A one-dimensional cluster A₂B₂C with contact forces

The real line holds two bosons A of mass 2, two bosons B of mass 1 and one particle C of mass 2. H = Σpᵢ²/2mᵢ + Σgᵢⱼδ(xᵢ − xⱼ) over ten pairs (ħ = 1), where g(AA) = 1, g(AB) = −4, g(AC) = −1, g(BB) = −2 and g(BC) = −3. Is A₂B₂C stable, and where is the bottom E of its spectrum?

Decimal bounds, including those on the margin of stability, are rounded outwards (lower ones down, upper ones up). Percentages come from the printed bounds.

A pair of reduced mass μ has the cusp exp(−κ|x|), with κ = −μg: κ(AA) = −1 × 1 = −1, κ(AB) = 4 × 2/3 = 8/3, κ(AC) = 1 × 1 = 1, κ(BB) = 2 × 1/2 = 1 and κ(BC) = 3 × 2/3 = 2. So AB is bound at −½ × 8/3 × 4 = −16/3, AC is bound at −½ × 1 × 1 = −1/2, B₂ is bound at −½ × 1 × 2 = −1 and BC is bound at −½ × 2 × 3 = −3.

Hall–Post: the internal kinetic energy is the sum of the pairs' relative ones with weights (mᵢ + mⱼ)/8, and each weight divides that pair's energy. Dropping the AA repulsion leaves E ≥ −4 × (16/3)/(3/8) − 2 × (1/2)/(1/2) − 1/(1/4) − 2 × 3/(3/8) = −710/9 ≥ −78.8889.

Barta: E is at least the least Hψ/ψ of any positive ψ. The product ψ of the ten cusps cancels every δ, and decays in each gap at the rate a = Σκ of the pairs spanning it. With vᵢ = −∂ᵢ ln ψ/mᵢ, the 16 orderings up to reflection have
ordering | a | v | Hψ/ψ = −Σ½mv² | probability, rounded to sum to 1
AABBC | 16/3, 38/3, 31/3, 6 | −8/3, −11/3, 7/3, 13/3, 3 | −125/3 | 0.0605
AABCB | 16/3, 38/3, 31/3, 25/3 | −8/3, −11/3, 7/3, 1, 25/3 | −59 | 0.0436
AACBB | 16/3, 38/3, 44/3, 25/3 | −8/3, −11/3, −1, 19/3, 25/3 | −229/3 | 0.0307
ABABC | 16/3, 25/3, 31/3, 6 | −8/3, −3, −1, 13/3, 3 | −31 | 0.0919
ABACB | 16/3, 25/3, 31/3, 25/3 | −8/3, −3, −1, 1, 25/3 | −145/3 | 0.0662
ABBAC | 16/3, 25/3, 28/3, 6 | −8/3, −3, −1, 5/3, 3 | −215/9 | 0.1018
ABBCA | 16/3, 25/3, 28/3, 16/3 | −8/3, −3, −1, 2, 8/3 | −209/9 | 0.1145
ABCAB | 16/3, 25/3, 25/3, 25/3 | −8/3, −3, 0, 0, 25/3 | −139/3 | 0.0821
ABCBA | 16/3, 25/3, 25/3, 16/3 | −8/3, −3, 0, 3, 8/3 | −209/9 | 0.0641
ACABB | 16/3, 28/3, 44/3, 25/3 | −8/3, −2, −8/3, 19/3, 25/3 | −73 | 0.0416
ACBAB | 16/3, 28/3, 25/3, 25/3 | −8/3, −2, 1, 0, 25/3 | −139/3 | 0.0733
BAABC | 25/3, 25/3, 31/3, 6 | −25/3, 0, −1, 13/3, 3 | −487/9 | 0.0588
BAACB | 25/3, 25/3, 31/3, 25/3 | −25/3, 0, −1, 1, 25/3 | −643/9 | 0.0424
BABAC | 25/3, 25/3, 28/3, 6 | −25/3, 0, −1, 5/3, 3 | −47 | 0.0652
BACAB | 25/3, 25/3, 25/3, 25/3 | −25/3, 0, 0, 0, 25/3 | −625/9 | 0.0263
BBAAC | 25/3, 44/3, 28/3, 6 | −25/3, −19/3, 8/3, 5/3, 3 | −221/3 | 0.0370
The least value, in AACBB, proves E ≥ −229/3 ≥ −76.3334. The probabilities go as 1/Πa, halved for ABCBA and BACAB with no separate mirror image, and averaging with their unrounded values gives E ≤ −44.1266.

The v need not be a gradient. Squaring ∂ᵢ + mᵢvᵢ proves E ≥ −max Σ½mv² whenever the separation speeds of two neighbours, before and after their exchange, add up to at least −2g: −2 for AA, 8 for AB, 2 for AC, 4 for BB and 6 for BC. The optimum rounds to this, with v reversed and negated in mirror images.
ordering | v | Σ½mv²
AABBC | −2.86, −3.86, 1.55, 3.55, 4.19 | 48.1378
AABCB | −2.53, −3.53, 1.48, 1.75, 7.11 | 48.29555
AACBB | −1.95, −2.95, −0.92, 4.81, 6.81 | 48.1075
ABABC | −4.28, −2.99, −0.4, 3.94, 4.19 | 48.26635
ABACB | −3.87, −2.87, 0.12, 1.55, 7.3 | 48.15725
ABBAC | −4.7, −2.82, −0.82, 2.84, 3.7 | 48.158
ABBCA | −4.81, −2.64, −0.64, 2.65, 3.79 | 48.2123
ABCAB | −4.03, −2.66, 0.56, 1.13, 7.32 | 48.1604
ABCBA | −4.52, −2.71, 0, 2.71, 4.52 | 48.2049
ACABB | −2.44, −1.74, −1.77, 4.93, 6.93 | 48.279
ACBAB | −3.32, −2.37, 0.41, 1.71, 7.54 | 48.07325
BAABC | −7.17, −0.46, −1.46, 3.64, 3.68 | 48.21485
BAACB | −6.88, 0.12, −0.88, 0.82, 6.78 | 48.1126
BABAC | −7.64, −1.52, −0.6, 2.3, 3.35 | 48.1877
BACAB | −6.93, −0.3, 0, 0.3, 6.93 | 48.2049
BBAAC | −6.88, −4.88, 2.2, 1.2, 2.5 | 48.1044
In BAACB, for instance, BA has 7 + 1 = 8 with ABACB, AA has 2 × (−1) = −2, AC has 1.7 + 0.3 = 2 with BACAB and CB has 5.96 + 0.04 = 6 with BAABC. Hence E ≥ −48.29555.

For an upper bound, let the rate in a gap depend freely on the two groups that it separates: a = 7 for A–AB₂C, 7.5 for B–A₂BC, 7 for C–A₂B₂, 12.8 for A₂–B₂C, 9.7 for AB–ABC, 10.6 for AC–AB₂, 13.2 for B₂–A₂C and 10.8 for BC–A₂B.
ordering | probability, rounded to sum to 1 | v | Σ½mv² | contacts Σga
AABBC | 0.0574 | −3.5, −2.9, 2, 3.8, 3.5 | 42.13 | 7 − 51.2 − 21.6 − 21 = −86.8
AABCB | 0.0536 | −3.5, −2.9, 2, 1.65, 7.5 | 53.51 | 7 − 51.2 − 32.4 − 22.5 = −99.1
AACBB | 0.0438 | −3.5, −2.9, −0.2, 5.7, 7.5 | 65.07 | 7 − 12.8 − 39.6 − 15 = −60.4
ABABC | 0.0758 | −3.5, −2.7, −0.55, 3.8, 3.5 | 35.67 | −28 − 38.8 − 43.2 − 21 = −131
ABACB | 0.0707 | −3.5, −2.7, −0.55, 1.65, 7.5 | 47.05 | −28 − 38.8 − 10.8 − 22.5 = −100.1
ABBAC | 0.0772 | −3.5, −2.7, −0.9, 1.8, 3.5 | 31.79 | −28 − 19.4 − 42.4 − 7 = −96.8
ABBCA | 0.0772 | −3.5, −2.7, −0.9, 1.8, 3.5 | 31.79 | −28 − 19.4 − 31.8 − 7 = −86.2
ABCAB | 0.0787 | −3.5, −2.7, 0, 1.1, 7.5 | 45.23 | −28 − 29.1 − 9.7 − 30 = −96.8
ABCBA | 0.0422 | −3.5, −2.7, 0, 2.7, 3.5 | 31.79 | −28 − 29.1 − 29.1 − 28 = −114.2
ACABB | 0.0529 | −3.5, −1.8, −1.3, 5.7, 7.5 | 61.55 | −7 − 10.6 − 52.8 − 15 = −85.4
ACBAB | 0.0721 | −3.5, −1.8, 0.9, 1.1, 7.5 | 45.23 | −7 − 31.8 − 38.8 − 30 = −107.6
BAABC | 0.0707 | −7.5, −1.1, −0.55, 3.8, 3.5 | 49.11 | −30 + 9.7 − 43.2 − 21 = −84.5
BAACB | 0.0660 | −7.5, −1.1, −0.55, 1.65, 7.5 | 60.49 | −30 + 9.7 − 10.8 − 22.5 = −53.6
BABAC | 0.0721 | −7.5, −1.1, −0.9, 1.8, 3.5 | 45.23 | −30 − 38.8 − 42.4 − 7 = −118.2
BACAB | 0.0367 | −7.5, −1.1, 0, 1.1, 7.5 | 58.67 | −30 − 9.7 − 9.7 − 30 = −79.4
BBAAC | 0.0529 | −7.5, −5.7, 1.3, 1.8, 3.5 | 61.55 | −15 − 52.8 + 10.6 − 7 = −64.2
The unrounded entries give E ≤ −46.4933, and sums of 3, 8 and 24 such functions, with identical particles told apart and then symmetrized, give −46.6206, −46.9481 and −47.0572 (4.1 s).

Against E ≤ −47.0572, relative gaps are 68% for Hall–Post, 62% for Barta and 2.4% for the unrounded v, whose bound is −48.1772 (50 ms). Dropping the AA repulsion lowers that to −50.919. Uncertified, the optimum's multipliers (and the trial state) give probability 0.077 (0.079) to ABCAB, 0.062 (0.074) to ABABC and 0.072 (0.073) to BABAC, the trial state's three likeliest orderings, while ⟨δ⟩ is 2.44 (2.80) for AA, 3.97 (3.87) for AB, 3.20 (3.38) for AC, 3.33 (3.25) for BB and 3.71 (3.62) for BC.

The same bound on the fragments gives thresholds of at least −29.8960 for C + A₂B₂, at least −28.1221 for A + AB₂C, at least −19.1916 for B + A₂BC, at least −16.5261 for AB + ABC, at least −14.9876 for AC + AB₂, at least −14.0896 for BC + A₂B, −9 for A₂ + B₂C and at least −1.8889 for B₂ + A₂C. So A₂B₂C is stable, by at least 17.1612, or about 36% of |E|.